Lowest level of a polyomino of 18 squares with attractive walls

A · · · B
C D E F G
H I J K L
M N O P ·
Q R · · ·

In the union of these 18 unit squares, a particle has the energy ∫|∇ψ|² + ∮αψ², so that ∂ψ/∂n + αψ = 0 on the boundary. Here α = −1.5 on every wall. Bound the lowest eigenvalue λ, in the continuum. Where is the coarse lower bound's slack?

Bounds are rounded outwards (lower ones down, upper ones up). Gaps come from the printed bounds.

A constant ψ gives λ ≤ (−1.5×22)/18 = −11/6. Along a straight run of squares, the energy per unit probability is at least the lowest level of an interval with the same length and end coefficients.

direction | runs | length | α at the ends | level ≥
along x | A, B | 1 | −1.5, −1.5 | −3.922
along x | CDEFG, HIJKL | 5 | −1.5, −1.5 | −2.255
along x | MNOP | 4 | −1.5, −1.5 | −2.272
along x | QR | 2 | −1.5, −1.5 | −2.631
along y | ACHMQ | 5 | −1.5, −1.5 | −2.255
along y | BGL, EJO, FKP | 3 | −1.5, −1.5 | −2.344
along y | DINR | 4 | −1.5, −1.5 | −2.272

No square's two runs are cheaper than B's, so slicing gives λ ≥ −6.266.

From above, try a piecewise bilinear ψ with these corner values:

 2  2  ·  · 17 17
 1  0  0  0  2  4
 0  0  0  0  0  1
 0  0  0  0  0  1
 0  0  0  0  0  ·
 0  0  0  ·  ·  ·

Summed over A to R, ∫|∇ψ|² = (16 + 1186 + 4 + 0 + 0 + 16 + 52 + 0 + 0 + 0 + 0 + 6 + 0 + 0 + 0 + 0 + 0 + 0)/6 = 640/3 and ∫ψ² = (64 + 4192 + 4 + 0 + 0 + 16 + 136 + 0 + 0 + 0 + 0 + 12 + 0 + 0 + 0 + 0 + 0 + 0)/36 = 1106/9. The integral of ψ² is 540 where α = −1.5. So λ ≤ −2685/553 ≤ −4.855.

Hersch's method gives each shared edge its own number p, and adds p∫ψ² over that edge to the energy on one side and −p∫ψ² on the other, which changes nothing in total. Each square then separates into intervals with these Robin coefficients at their ends (α at walls), and λ is at least the lowest square's level. The table gives each interval's two coefficients and its ground state, with rounded constants and coordinates measured within the square, and adds up the exact levels, each rounded down.

square | x ends: ground state | y ends: ground state | level ≥
A | (−1.5, −1.5): cosh(1.98x − 0.99) | (1.9, −1.5): sinh(1.48y + 1.0) | −3.922 − 2.194 = −6.116
B | (−1.5, −1.5): cosh(1.98x − 0.99) | (1.9, −1.5): sinh(1.48y + 1.0) | −3.922 − 2.194 = −6.116
C | (−1.5, 1.6): sinh(1.49(1−x) + 1.7) | (1.9, −1.9): exp(1.9y) | −2.235 − 3.610 = −5.845
D | (−1.6, −1.2): cosh(1.92(1−x) − 0.73) | (1.7, −1.5): sinh(1.49y + 1.4) | −3.703 − 2.221 = −5.924
E | (1.2, −1.9): cosh(1.92x + 0.73) | (1.5, −1.5): exp(1.5y) | −3.683 − 2.250 = −5.933
F | (1.9, −1.9): exp(1.9x) | (1.4, −1.5): cosh(1.51y + 1.7) | −3.610 − 2.267 = −5.877
G | (1.9, −1.5): sinh(1.48x + 1.0) | (1.5, −1.9): cosh(1.91y + 1.1) | −2.194 − 3.649 = −5.843
H | (−1.5, 1.2): cosh(1.52(1−x) + 1.1) | (1.9, −1.9): exp(1.9y) | −2.302 − 3.610 = −5.912
I | (−1.2, −1.2): cosh(1.72x − 0.86) | (0.9, −1.7): cosh(1.73y + 0.58) | −2.966 − 3.007 = −5.973
J | (1.2, −1.9): cosh(1.92x + 0.73) | (1, −1.5): cosh(1.53y + 0.78) | −3.683 − 2.341 = −6.024
K | (1.9, −2): cosh(2.00x + 1.8) | (1.4, −1.4): exp(1.4y) | −4.008 − 1.960 = −5.968
L | (2, −1.5): sinh(1.48x + 0.95) | (−1.5, −1.5): cosh(1.98y − 0.99) | −2.181 − 3.922 = −6.103
M | (−1.5, 1): cosh(1.53(1−x) + 0.78) | (1.2, −1.9): cosh(1.92y + 0.73) | −2.341 − 3.683 = −6.024
N | (−1, −2.2): cosh(2.31x − 0.46) | (1.1, −0.9): sinh(0.862y + 1.1) | −5.345 − 0.743 = −6.088
O | (2.2, −1.7): sinh(1.68x + 1.0) | (−1.5, −1): cosh(1.81(1−y) − 0.62) | −2.838 − 3.272 = −6.110
P | (1.7, −1.5): sinh(1.49x + 1.4) | (−1.5, −1.4): cosh(1.94(1−y) − 0.91) | −2.221 − 3.763 = −5.984
Q | (−1.5, 0.1): cosh(1.61(1−x) + 0.062) | (−1.5, −1.2): cosh(1.87(1−y) − 0.76) | −2.592 − 3.492 = −6.084
R | (−0.1, −1.5): cosh(1.63x − 0.061) | (−1.5, −1.1): cosh(1.84(1−y) − 0.69) | −2.673 − 3.376 = −6.049

Hence λ ≥ −6.116, set by A and B. Subdividing tightens this. Each row below uses the optimal p on its grid for the lower bound, and Rayleigh–Ritz with piecewise biquadratic functions for the upper one. Graded parts grow as 1:3:5:… from both ends.

parts per side | numbers p | functions | lower | upper | gap/(−upper) | time
1 | 25 | 95 | −6.106 | −6.040 | 1.1% | 8 ms
2 equal | 122 | 333 | −6.083 | −6.062 | 0.35% | 20 ms
4 graded | 532 | 1241 | −6.0725 | −6.0674 | 0.084% | 60 ms
8 graded | 2216 | 4785 | −6.0696 | −6.0683 | 0.021% | 0.2 s
16 graded | 9040 | 18785 | −6.06875 | −6.06843 | 0.0053% | 1.0 s

With undivided squares, the best p makes all 18 levels equal, and their Lagrange multipliers act as probabilities. On the best trial state the 18 inequalities have a total slack of −6.06843 − (−6.106) ≈ 0.038. The shares, uncertified, are:

square | multiplier | trial probability | slack
B | 96.6% | 95.8% | 40.7%
G | 3.0% | 2.6% | 51.7%
A | 0.1% | 1.1% | 0.5%
F | 0.1% | 0.3% | 6.2%
C | <0.1% | <0.1% | 0.5%
the other 13 together | 0.2% | 0.2% | 0.4%